Two-mode Dicke model of 20 qubits

N = 20 qubits with Pauli matrices X, Y, Z couple to two untruncated modes through q = a + a†, q′ = b + b† and y = ΣXᵢ/√N. In units of a's quantum,
H = a†a + 2.25b†b + 2ΣZᵢ + 0.4qy + 0.6q′y.
Enclose the ground energy E over all spin sectors, and ⟨q²⟩.

Bounds and percentage ranges are rounded outwards (lower ends down, upper ends up), and product states' energies are rounded up. Gaps and percentage errors come from the printed numbers.

With |A|² = A†A, a†a = |a − a†|²/4 + q²/4 − 1/2, so the commuting coordinates x = (q, q′, y) have the potential xᵀKx/4, with K = [1, 0, 0.8; 0, 2.25, 1.2; 0.8, 1.2, 0]. The qubits' splitting is Δ = 4. If their total spin were an oscillator (Holstein–Primakoff), the squared frequencies would be the eigenvalues of diag(1, 2.25, 4)(K + diag(0, 0, 4)), so z³ − 22.0625z² + 86.5425z − 55.08 = 0 and z ≈ 0.790, 4.05, 17.2. The unrounded roots estimate E as (Σ√z − 7.25)/2 − 40 ≈ −40.09946. A product state with ⟨X⟩ = 0, and each mode in its best Gaussian state, gives E ≤ −40.00000. Ritz's method on 19866 permutation-symmetric states about it gives E ≤ −40.09908, a gain of C ≈ 0.0991.

From below, subtract |A|²/4 for one operator A on each mode and each qubit, as if the ground state were a Gaussian in x.
For a: A = (a − a†) + 0.94q − 0.042q′ + 0.168y. Its commutator leaves (0.94 − 1)/2 = −0.03.
For b: A = 1.5(b − b†) − 0.064q + 1.446q′ + 0.297y. Its commutator leaves (2.169 − 2.25)/2 = −0.0405.
For a qubit: A = −icY + 2.004(X − y/√20) + (0.335q + 0.394q′ + 1.974y)/√20. Its own X has the weight 2.004 + (1.974 − 2.004)/20 = 2.0025, so c = 4/2.0025 ≈ 1.997503 makes the commutator supply 2Z. In the sum over the group, Σ(X − y/√N)² = N − y² and its cross terms cancel, so the group costs 20(c² + 2.004²)/4 ≤ 40.03018.
Let W's rows be the linear forms in x that end each A. What is left of K is
K + diag(0, 0, 2.004²) − WᵀW = [0.000079, 0.000034, −0.000202; 0.000034, 0.002084, −0.000162; −0.000202, −0.000162, 0.002907].
That is positive semidefinite, with the nonzero pivots 7.9e-5, 0.0021, 0.0024, so E ≥ −0.03 − 0.0405 − 40.03018 = −40.10068.

With more digits, and with parts of W left out:
restriction | lower bound | gap/C | time
no x in the modes' A (adiabatic) | −41.626 | 15 | 20 ms
W diagonal | −41.201 | 11 | 20 ms
no q or q′ in the qubits' A | −40.349 | 2.5 | 20 ms
no y in the modes' A | −40.142 | 0.43 | 20 ms
no restriction | −40.09925 | 0.0017 | 20 ms
The oscillator estimate is too low by 0.21% to 0.39% of C.

Re-optimized squares give H + 0.01q² ≥ −40.08834 and H − 0.01q² ≥ −40.11044. Subtracting E ≤ −40.09908 and dividing shows 1.074 ≤ ⟨q²⟩ ≤ 1.136 in the ground state, where a's vacuum has 1.

With one thing changed, and C taken afresh in each row:
change | product state's ⟨X⟩ | its energy | oscillator estimate | E | gap/C
mode–qubit couplings × 0.25 | 0 | −40.0000000 | −40.0056324 | [−40.0056342, −40.0056314] | 5.0e-4
× 0.5 | 0 | −40.0000000 | −40.0229343 | [−40.0229268, −40.0229176] | 4.0e-4
× 0.75 | 0 | −40.000000 | −40.053260 | [−40.053207, −40.053163] | 8.3e-4
× 1.5 | 0 | −40.0000 | −40.2726 | [−40.2701, −40.2676] | 0.0093
× 2 | 0.624 | −41.224 | unstable | [−41.778, −41.471] | 1.2
each N × 4 | 0 | −160.000000 | −160.099460 | [−160.099410, −160.099364] | 4.6e-4
each N × 20 | 0 | −800.000000 | −800.099460 | [−800.099482, −800.099440] | 4.2e-4